Lattice gas on the close-packed bilayer, with a hard core, V₂, V₃ and V₃′

The infinite close-packed bilayer consists of the integer points (x, y, z) with z = 0 or 1 and x − y ≡ z mod 3, with metric R² = x² + xy + y² + 2z². Each site has an occupation n = 0 or 1, and H = Σ V nᵢnⱼ, counting each pair once, with couplings labelled by symmetry class. No two particles may form a pair of class 1 or 1′.

class | R² | example | pairs per site
1 | 3 | (0,0,0) to (1,1,0), Δz = 0 | 3
1′ | 3 | (0,0,0) to (1,0,1), Δz = ±1 | 3/2
2 | 6 | (0,0,0) to (0,2,1) | 3/2
3 | 9 | (0,0,0) to (3,0,0), Δz = 0 | 3
3′ | 9 | (0,0,0) to (2,1,1), Δz = ±1 | 3

Bound the least energy per site E₀ at each density θ from 0 to close packing, for (V₂, V₃, V₃′) = (8, −5, 6), (10, 5, −6), (5, 1, 1), (12, 1, 2), (3, 3, −1) and (5, 2, 2).

With spatial averages θ = ⟨n⟩ and P = ⟨nᵢnⱼ⟩, the energy per site is E = (3/2)V₂P₂ + 3V₃P₃ + 3V₃′P₃′. An inequality that holds in every state of a small cluster can be averaged over all the cluster's symmetry images. That makes it a linear constraint on these moments in any configuration, periodic or not. Below, a, b, c, … are the values on a cluster's sites, in order, and brackets give the classes of their pairs. Coexisting domains of two structures attain the chord between their points (θ, E). Kanamori's method proves a chord to be E₀ by writing E minus the chord as a sum of nonnegative terms.

For (8, −5, 6), E = 12P₂ − 15P₃ + 18P₃′. A search of periodic cells suggests these structures, with moments (θ, P₂, P₃, P₃′):
I: the empty lattice; (0, 0, 0, 0); E = 0
II: particles only where 3x + z ≡ 0 mod 9 (6-site cell); (1/6, 0, 1/6, 0); E = −5/2
III: particles only where y + 2z ≡ 0 mod 4 (8-site cell); (1/4, 1/6, 1/12, 1/12); E = 9/4

On the right triangle a (0,0,0), b (3,0,0), c (1,0,1) [ac excluded; bc in class 2; ab in 3], the integer N = a−b+c has ⟨N⟩ = θ and ⟨N²⟩ = 3θ − 2P₂ − 2P₃, so N(N−1) ≥ 0 gives L₁ = θ − P₂ − P₃ ≥ 0.
Chord I–II is exact, as E + 15θ = 15L₁ + 27P₂ + 18P₃′ ≥ 0.
On the tetrahedron a (0,0,0), b (0,3,0), c (1,0,1), d (−1,1,1) [ac, ad, cd excluded; ab in 3; bc, bd in 3′], N = a−b+c+d has ⟨N⟩ = 2θ and ⟨N²⟩ = 4θ − 2P₃ − 4P₃′, so N(N−1) ≥ 0 gives L₂ = θ − P₃ − 2P₃′ ≥ 0.
On a (0,0,0), b (1,1,0), c (−1,2,0), d (1,0,1), e (2,1,1), f (0,2,1) [ab, ac, ad, bc, bd, be, bf, cf, de, df, ef excluded; af, cd in 2; ae, ce in 3′], N = a+b+c+d+e+f has ⟨N⟩ = 6θ and ⟨N²⟩ = 6θ + 4P₂ + 4P₃′, so (N−1)(N−2) ≥ 0 gives L₃ = 1 − 6θ + 2P₂ + 2P₃′ ≥ 0.
Chord II–III is exact, as E − (57θ − 12) = 12L₁ + 3L₂ + 12L₃ ≥ 0.
On the tetrahedron a (2,−1,0), b (0,0,0), c (3,0,0), d (0,2,1) [ab, ac excluded; bd in 2; bc in 3; ad, cd in 3′], N = a+b+c−d has ⟨N⟩ = 2θ and ⟨N²⟩ = 4θ − 2P₂ + 2P₃ − 4P₃′, so N(N−1) ≥ 0 gives L₄ = θ − P₂ + P₃ − 2P₃′ ≥ 0.
Also 1/4 − θ = (1/4)L₁ + (1/4)L₃ + (1/4)L₄, so III is close-packed.

So at chemical potential μ the ground state has θ = 1/6 for −15 < μ < 57. A linear program at fixed θ also bounds E₀, starting from the range that the one-site moment leaves each term alone (Fréchet's inequalities). The table gives its bound at the θ of II and III as larger clusters are admitted, and the worst gap there, relative to |E| = 5/2 of II.

θ | 1/6 | 1/4 | gap
each term alone (Fréchet) | −5/2 | −15/4 | 240%
plus L on ≤ 3 sites | −5/2 | −15/4 | 240%
plus L on ≤ 4 sites | −5/2 | −15/4 | 240%
plus L on ≤ 6 sites | −5/2 | 9/4 | 0

For (10, 5, −6), E = 15P₂ + 15P₃ − 18P₃′. The candidates are:
I: θ = 0, E = 0
IV: particles only where 4x − y ≡ 0, 7 mod 18 (12-site cell); (1/6, 0, 0, 1/12); E = −3/2
III: θ = 1/4, E = 9/4

Chord I–IV is exact, as E + 9θ = 9L₂ + 15P₂ + 24P₃ ≥ 0.
On a (0,0,0), b (1,1,0), c (−1,2,0), d (0,3,0), e (1,0,1), f (−1,1,1), g (0,2,1) [ab, ac, ae, af, bc, bd, be, bg, cd, cf, cg, dg, ef, eg, fg excluded; ag, bf, ce in 2; ad in 3; de, df in 3′], N = a+b+c+d+e+f+g has ⟨N⟩ = 7θ and ⟨N²⟩ = 7θ + 6P₂ + 2P₃ + 4P₃′, so (N−1)(N−2) ≥ 0 gives L₅ = 1 − 7θ + 3P₂ + P₃ + 2P₃′ ≥ 0.
Chord IV–III is exact, as E − (45θ − 9) = 6L₂ + 12L₄ + 9L₅ ≥ 0.
So θ = 1/6 for −9 < μ < 45. At θ = 1/4 the linear program's bound, with Fréchet's inequalities always kept, drops from 9/4 to −3/4 without L₂ and 1/4 without L₄. No other single L matters there.

For (5, 1, 1), E = (15/2)P₂ + 3P₃ + 3P₃′. The candidates are:
I: θ = 0, E = 0
V: particles only at (1,0,1), with periods (2,2,0), (−2,4,0) (8-site cell); (1/8, 0, 0, 0); E = 0
IV: θ = 1/6, E = 1/4
III: θ = 1/4, E = 7/4

Chord I–V is exact, as E = (15/2)P₂ + 3P₃ + 3P₃′ ≥ 0.
On a (0,0,0), b (1,1,0), c (−1,2,0), d (0,3,0), e (1,0,1), f (−1,1,1), g (2,1,1), k (0,2,1) [ab, ac, ae, af, bc, bd, be, bg, bk, cd, cf, ck, dk, ef, eg, ek, fk, gk excluded; ak, bf, ce, dg in 2; ad, fg in 3; ag, cg, de, df in 3′], N = a+b+c+d+e+f+g+k has ⟨N⟩ = 8θ and ⟨N²⟩ = 8θ + 8P₂ + 4P₃ + 8P₃′, so (N−1)(N−2) ≥ 0 gives L₆ = 1 − 8θ + 4P₂ + 2P₃ + 4P₃′ ≥ 0.
Chord V–IV is exact, as E − (6θ − 3/4) = (3/4)L₆ + (9/2)P₂ + (3/2)P₃ ≥ 0.
Chord IV–III is exact, as E − (18θ − 11/4) = (1/2)L₂ + (3/4)L₄ + (11/4)L₅ ≥ 0.
So θ = 1/8 for 0 < μ < 6 and θ = 1/6 for 6 < μ < 18. At θ = 1/4 the linear program's bound drops from 7/4 to 3/2 without L₂ and 13/8 without L₄. No other single L matters there.

For (12, 1, 2), E = 18P₂ + 3P₃ + 6P₃′. The candidates are:
I: θ = 0, E = 0
V: θ = 1/8, E = 0
II: θ = 1/6, E = 1/2
III: θ = 1/4, E = 15/4

Chord I–V is exact, as E = 18P₂ + 3P₃ + 6P₃′ ≥ 0.
Chord V–II is exact, as E − (12θ − 3/2) = (3/2)L₆ + 12P₂ ≥ 0.
Chord II–III is exact, as E − (39θ − 6) = 3L₂ + 6L₅ ≥ 0.
So θ = 1/8 for 0 < μ < 12 and θ = 1/6 for 12 < μ < 39. At θ = 1/4 the linear program's bound drops from 15/4 to 9/4 without L₂. No other single L matters there.

For (3, 3, −1), E = (9/2)P₂ + 9P₃ − 3P₃′. The candidates are:
I: θ = 0, E = 0
IV: θ = 1/6, E = −1/4
VI: particles only at (0,0,0), (0,2,1), with periods (2,2,0), (−2,4,0) (8-site cell); (1/4, 1/4, 0, 0); E = 9/8

Chord I–IV is exact, as E + (3/2)θ = (3/2)L₂ + (9/2)P₂ + (21/2)P₃ ≥ 0.
Chord IV–VI is exact, as E − ((33/2)θ − 3) = (9/2)L₄ + 3L₅ + (3/2)P₃ ≥ 0.
So θ = 1/6 for −3/2 < μ < 33/2. At θ = 1/4 the linear program's bound drops from 9/8 to 3/8 without L₄. No other single L matters there.

For (5, 2, 2), E = (15/2)P₂ + 6P₃ + 6P₃′. The candidates are:
I: θ = 0, E = 0
V: θ = 1/8, E = 0
IV: θ = 1/6, E = 1/2
VI: θ = 1/4, E = 15/8

Chord I–V is exact, as E = (15/2)P₂ + 6P₃ + 6P₃′ ≥ 0.
Chord V–IV is exact, as E − (12θ − 3/2) = (3/2)L₆ + (3/2)P₂ + 3P₃ ≥ 0.
Chord IV–VI is exact, as E − ((33/2)θ − 9/4) = (3/2)L₄ + (9/4)L₆ ≥ 0.
So θ = 1/8 for 0 < μ < 12 and θ = 1/6 for 12 < μ < 33/2.

The searches whose results were kept took 0.05 s, with candidate clusters and inequalities already listed.